A moment hierarchy for spins 3/2 on a decagonal antiprism

All 20 sites have spin s = 3/2. H = Σ J Sᵢ·Sⱼ over 40 bonds:
J = 2 on 1–11, 1–12, 2–12, 2–13, 3–13, 3–14, 4–14, 4–15, 5–15, 5–16, 6–16, 6–17, 7–17, 7–18, 8–18, 8–19, 9–19, 9–20, 10–11, 10–20
J = 1 on the path 1–2–…–10, the path 11–12–…–20, 1–10, 11–20
It has 1.1×10¹² states and 40 site symmetries. Enclose its ground-state energy E₀.

Bounds are rounded outwards (lower ones down, upper ones up), and μ is rounded up. Gaps and percentages come from the printed bounds.

Luttinger–Tisza. The matrix J has det(x − J) = (x + 2)³(x − 6)(x² − x − 11)²(x² + 3x + 1)²(x⁴ − 2x³ − 21x² + 2x + 61)². Its lowest eigenvalue is about −2.9692 (2-fold), so J + μ ⪰ 0 for μ = 2.97. Then H + ½Σ μSᵢ² is a sum of squares, and E₀ ≥ −½Σ μ s(s+1) = −½(20×2.97×3.75) ≥ −111.375. With s² instead, unentangled states have ⟨H⟩ ≥ −66.825.

Or split H into solvable pieces and their symmetry images, and add up the minima. S(A) sums the spins on the sites A:
  0.5 S(1,2,12)² ≥ 0.5×(1/2)×(3/2) = 0.375 [20 images]
Pairs in several pieces get their full J: 2×1 = 2 on 1–11 (and pairs equivalent by symmetry). Subtract the squares' s(s+1) terms, 30×3.75 = 112.5. So E₀ ≥ 20×0.375 − 112.5 = −105. Luttinger–Tisza's optimum would make 0.5 S(1,2,12)² ≈ 0.06, below its minimum.

Matrix-product states of spin 0 keeping 10, 30, 100 and 300 multiplets (25 s) certify E₀ ≤ −86.579, −87.741, −88.055 and −88.080. From below, minimize ⟨H⟩ over moments that obey ⟨O†O⟩ ≥ 0 for O in a growing span of operators, and two commutator conditions that any ground state meets. Quadratics are Sᵢ·Sⱼ, Sᵢ×Sⱼ and the symmetric traceless tensors SᵢᵃSⱼᵇ (also with i = j). Gaps are relative to the best trial energy, −88.080:
  the identity and the 20 spins, which is Luttinger–Tisza with the best μ (10 moments, <0.1 s): E₀ ≥ −111.345, gap 26%
  + quadratics on the 40 bonds (116 moments, 0.1 s): E₀ ≥ −92.568, gap 5.1%
  + quadratics on 80 pairs within distance 2 (283 moments, 0.3 s): E₀ ≥ −91.564, gap 4.0%
  + quadratics on all 190 pairs (540 moments, 2 s): E₀ ≥ −91.148, gap 3.5%
  + ⟨[H, Sᵢ·Sⱼ×Sₖ]⟩ = 0 (540 moments, 1 s): E₀ ≥ −91.089, gap 3.4%
  + ⟨[O†, [H, O]]⟩ ≥ 0 (540 moments, 4 s): E₀ ≥ −90.642, gap 2.9%
  + Sᵢ(Sⱼ·Sₖ) and Sᵢ·Sⱼ×Sₖ on connected sites (1985 moments, 16 s): E₀ ≥ −89.325, gap 1.4%
So −4.4663 ≤ E₀/20 ≤ −4.4040. Entanglement gains at least −66.825 + 88.08 = 21.255, and the enclosure's width, 1.245, is 5.9% of that.

The quadratics gain 20.197 in reaching −91.148. That bound falls to −93.180 (10% of the gain lost) without Sᵢ·Sⱼ, falls to −104.212 (65% of the gain lost) without Sᵢ×Sⱼ and falls to −91.255 (under 1% of the gain lost) without the tensors.

Uncertified mean ⟨Sᵢ·Sⱼ⟩ in the last relaxation (trial state in brackets), for 150 of the 190 pairs:
  distance 1: −0.45 (−0.60) on 20 pairs like 1–2, −2.01 (−1.90) on 20 pairs like 1–11
  distance 2: −1.07 (−1.10) on 20 pairs like 1–3, 1.36 (1.46) on 20 pairs like 1–13
  distance 3: 0.76 (0.84) on 20 pairs like 1–4, 0.05 (−0.003) on 20 pairs like 1–14
  distance 4: 0.27 (0.27) on 20 pairs like 1–5
  distance 5: −0.79 (−0.90) on 10 pairs like 1–6
The pieces' gap of 19% arises as the trial state's unrounded correlations give 0.5 S(1,2,12)² ≈ 1.22 against 0.375.

With ⟨H⟩ at most the trial energy, quadratics and commutators certify that in any ground state ⟨Sᵢ·Sⱼ⟩, averaged over the 20 pairs like 1–2, is in [−1.44, 0.55], which leaves its sign open. Likewise S(S+1) ≤ 11.4, so the total spin is at most 2.